How strongly is ²⁷Al⁺–⁸⁴Kr bound?

Let ρ = r/(3.1 Å) > 0 be the scaled separation in ²⁷Al⁺–⁸⁴Kr, and u = 1/ρ. At rotational quantum number J, in cm⁻¹,

H = −B d²/dρ² + BJ(J + 1)u² + V, B = 0.0859, V = −1820u⁴ + 3320u⁶ − 21800u⁸ + 35750u¹⁰ − 21600u¹² + 4600u¹⁴.

B belongs to the reduced mass 20.42 daltons. V was fitted to counterpoise-corrected CCSD(T) energies in a diffuse triple-zeta basis from 2.5 to 7.3 Å (rms error 1% of the depth), so its coefficients are not the true long-range constants. The rounded numbers define H, whose continuum starts at 0.

Bound the lowest energy E at J = 0, and find the highest J at which H has a negative eigenvalue. All claims are about this model, not about experiment.

Bounds, including the tabulated min U and any figure marked "at least" or "at most", are rounded outwards (lower ones down, upper ones up). The percentages below come from the printed numbers.

V is lowest at u = 0.9838 (r = 3.151 Å), so E ≥ −1557.52. The harmonic quantum there is 94.37. For any W(u), H = B(−d/dρ + W)(d/dρ + W) + U at J = 0, with U = V − 0.0859(W² + u² dW/du), so E ≥ min U. The wall 4600u¹⁴ keeps U bounded below only if W has degree at most 7, with a top coefficient of at most 232 in size. With a constant and one power, the bounds and their slack (the distance to the best upper bound below, −1510.7615) are:

W | min U | slack/zero-point energy (46.8)
134 − 137u | −1547 | 77%
133 − 140u² | −1536 | 54%
133 − 142u³ | −1524 | 28%
117 − 126.3u⁴ | −1518.0 | 15%
81 − 89u⁵ | −1524 | 28%
58 − 64u⁶ | −1529 | 39%
41 − 46u⁷ | −1534 | 50%

The best of these has U ≈ −1175.885 + 718.706u⁴ + 43.397u⁵ + 3320.000u⁶ − 23170.250u⁸ + 35750.000u¹⁰ − 21600.000u¹² + 4600.000u¹⁴, with minima −1175.89 at u = 0, −1517.95 at u = 0.98 and −1512.71 at u = 1.24. Each row below adds the power for which the search found the highest bound (the time is for its last solution alone):

added | W | min U | slack | time
u⁷ | 132.8 − 154.9u⁴ + 11.8u⁷ | −1515.1 | 9.3% | 400 ms
u | 47.0417 + 176.535u − 294.6103u⁴ + 59.7764u⁷ | −1510.7711 | 0.021% | 300 ms
u⁵ | −81.3426 + 435.1555u − 868.557u⁴ + 534.4467u⁵ − 30.9632u⁷ | −1510.7640 | 0.0053% | 200 ms

From above, ρ^563 exp(−551.5ρ) has ⟨uⁿ⟩ = 1103ⁿ(1126 − n)!/1126!. Its kinetic energy is 23.2237 and ⟨V⟩ = −1684.7538 + 2972.7317 − 18948.5959 + 30272.8030 − 17883.0793 + 3736.9480, so E ≤ −1510.722. With the same exponential, Ritz's method gives −1510.7612 with ρ^562 to ρ^565 and −1510.7615 with ρ^560 to ρ^569. The dissociation energy of ²⁷Al⁺–⁸⁴Kr thus lies in [1510.7615, 1510.7640] cm⁻¹, at least 96.9% of the well's depth. The harmonic level, min V plus half the quantum or −1510.335, is too high by at least 0.42.

Rotation unbinds the pair once 0.0859J(J + 1) + U/u² ≥ 0 everywhere. With W = 0, V/u² ≥ −1726.477, which rules out J ≥ 142. With W = −109.1675u + 1064.75724u² − 1895.17347u³ + 1957.58113u⁴ − 1690.8628u⁵ + 656.2115u⁶ − 30.0324u⁷,

U/u² ≈ −1014.3395 + 19786.5717u − 134261.0632u² + 382716.9271u³ − 694282.4951u⁴ + 958641.0048u⁵ − 1022091.6966u⁶ + 787808.3051u⁷ − 440309.9237u⁸ + 200723.2986u⁹ − 67313.8212u¹⁰ + 3385.7668u¹¹ + 4522.5229u¹² ≥ −1688.9884,

and 0.0859·140·141 = 1695.666 rules out J ≥ 140. At J = 139, 60 powers of ρ give an energy of at most −14.2. So the last bound rotational level of ²⁷Al⁺–⁸⁴Kr has J = 139.

Gaps and ratios use the printed bounds unless stated. Intermediate decimals and uncertified values are each rounded from full precision, but the harmonic level uses the printed min V and quantum. The final lower bound is that of the W with 5 adjustable terms.